The dipole moment μ_z of HPO from energy bounds alone

HPO lies in the yz plane, with z pointing from P to O and H on the +y side. It has P–H = 1.48 Å, P–O = 1.50 Å and ∠HPO = 105°. Ĥ is the Coulomb Hamiltonian of 12 electrons (12 more are frozen) in 9 orbitals: 6a′² 7a′² 8a′² 9a′² 2a″² 10a′² of Hartree–Fock (RHF) in cc-pVDZ, and the 3 virtual combinations closest to the STO-3G space. Its rounded integrals define a finite-basis problem, not the continuum one. Energies are in mEh, with totals counted from E(RHF) = −416.140 Eh. The Fock levels are 6a′ −1333 (77% on O), 7a′ −779 (55% on P), 8a′ −597 (58% on O), 9a′ −540 (69% on O), 2a″ −497 (70% on O), 10a′ −392 (45% on P), 3a″ 122 (70% on P), 11a′ 391 (57% on P) and 12a′ 514 (66% on P). Percentages are uncertified weights of orbitals on atoms and, below, of vectors in excitations i → a of the RHF determinant (only the largest are listed).

ψ is the lowest of 1316 ¹A′ states (in Cs), and A is the dipole moment μ_z, Σqz over all charges q, about the centre of nuclear charge (in D). Operators are projected on these states. Enclose ⟨A⟩ in ψ from the concavity of the lowest energy of Ĥ + λA, using a sharp floor under the second level and these trial states, found anew at each λ in fixed orbitals: configuration interaction truncated by excitation rank. Bounds are rounded outwards. Widths are taken from the printed bounds; other table entries, intermediate steps and diagnostics use unrounded values.

As exceptions, the worked example's bounds on ⟨A⟩, its δ, each λ* and ratios quoted in the text come from the printed numbers. The Ritz bound U is rounded up, and Temple's L down.

Shell by shell, RHF gives 13.487 (frozen electrons) − 2×3.616 (6a′) + 2×1.087 (7a′) − 2×2.004 (8a′) − 2×2.292 (9a′) − 2×2.990 (2a″) + 2×1.668 (10a′) ≈ −2.81. A's spectrum lies between A₋ = −20.4 and A₊ = 35.3. With ψ as a trial state, the lowest ¹A′ level of Ĥ + λ(A + 2.8) obeys E₀(λ) ≤ E₀(0) + λ(⟨A⟩ + 2.8). So ⟨A⟩ is enclosed by a Ritz bound U ≥ E₀(0) and Temple's L = E − σ²/(β − E) ≤ E₀(±λ), where E and σ are a trial state's mean energy and spread. β is the second level (at λ = 0, 74% 2a″ → 3a″) rounded down, and is proved by an untimed Cholesky factorization after lifting the lowest state. λ is in mEh per D.

CISDT (396 functions) has U = −88.7. At λ = 20, L = −93.49 − 72.012²/(258 + 93.49) ≈ −108.3, so ⟨A⟩ ≥ −2.8 + (−108.3 + 88.7)/20 ≈ −3.8. At λ = −20, L = −114.30 − 102.38²/(214 + 114.30) ≈ −146.3, so ⟨A⟩ ≤ −2.8 + (−88.7 + 146.3)/20 ≈ 0.1.
λ | E | σ | β | L | ⟨A⟩
−100 | −536.2 | 97.9 | −342 | −585.7 | ≤ 2.2
−50 | −211.6 | 107 | 85 | −250.4 | ≤ 0.5
−20 | −114.3 | 102 | 214 | −146.3 | ≤ 0.1
−10 | −97.6 | 95.9 | 237 | −125.1 | ≤ 0.9
−5 | −92.2 | 92.0 | 247 | −117.2 | ≤ 2.9
0 | −88.7 | 87.8 | 254 | −111.3 | –
5 | −87.1 | 83.6 | 260 | −107.3 | ≥ −6.6
10 | −87.4 | 79.4 | 265 | −105.3 | ≥ −4.5
20 | −93.5 | 72.0 | 258 | −108.3 | ≥ −3.8
50 | −154.7 | 67.0 | 156 | −169.2 | ≥ −4.5
100 | −390.3 | 87.3 | −175 | −425.8 | ≥ −6.2

Summed over excited states, the uncertified curvature −E₀″(0) is χ = 2×1.59²/346 (74% 2a″ → 3a″) + 2×1.48²/495 (51% 10a′ → 11a′) + 2×2.06²/773 (27% 2a″ 10a′ → 3a″ 12a′) + 2×3.28²/804 (20% 9a′ → 12a′) + … ≈ 0.0763. If the uncertainty δ = U − L(0) = 22.6 and χ stayed constant, ±λ would give a width of 2δ/λ + χλ, which is least, 3.7, at λ* = √(45.2/0.0763) ≈ 24. Of the actual 3.9, rounding aside, about 53% comes from the errors of L, 40% from curvature and the rest from the error of U. Upper bounds E cannot replace L: doing so at λ = ±1 would claim [−2.328, −2.251], and miss the true −2.231.

For each trial space, trying round λ in a range set by λ*, the excitation gap and A's spread, and with the width in units of 0.575, the distance from RHF's −2.806 to the uncertified true −2.231:
trial | dimension | ms each | δ | λ* | best λ tried | lower | upper | width
RHF | 1 | <0.1 | 540 | 120 | ±20 | A₋ | 33 | 93
CISD | 106 | 0.9 | 48 | 35 | 50, −20 | −6.2 | 0.8 | 12
CISDT | 396 | 8 | 23 | 24 | ±20 | −3.8 | 0.1 | 6.8
CISDTQ | 891 | 74 | 2.0 | 7.2 | ±10 | −2.9 | −1.6 | 2.3
CISDTQ5 | 1216 | 200 | 0.22 | 2.4 | ±2 | −2.42 | −2.04 | 0.66

From CISDT to CISDTQ5, δ shrinks 100-fold and the width 10-fold. The RHF value, −2.806, is first excluded by CISDTQ5, and that proves that correlation in this space raises ⟨A⟩ by 0.38 to 0.77 D. ⟨A⟩ is negative, as CISDTQ is the first to prove. Of the uncertified shift, 0.575, changes of occupation (chiefly 2a″ −0.072, 10a′ −0.024, 3a″ +0.082, 11a′ +0.033 and 12a′ +0.032) supply 0.377. The other 0.198 is off-diagonal, A_pq times the density matrix, with its largest terms from 2a″–3a″ (2×2.88×0.0606 ≈ 0.35), 9a′–12a′ (2×2.13×(−0.0191) ≈ −0.081) and 10a′–11a′ (2×1.50×0.0198 ≈ 0.059).

Varying P–O, with new orbitals, CISDTQ5 gives:
P–O | RHF value | β − U | δ | λ | lower | upper
1.30 Å | −1.86 | 444 | 0.072 | ±2 | −1.60 | −1.40
1.50 Å | −2.81 | 346 | 0.22 | ±2 | −2.42 | −2.04
1.80 Å | −3.8 | 238 | 0.94 | ±5 | −3.28 | −2.32
2.00 Å | −4.37 | 183 | 1.7 | ±5 | −3.6 | −2.1
2.40 Å | −3.29 | 96 | 0.91 | ±2 | −2.2 | −0.8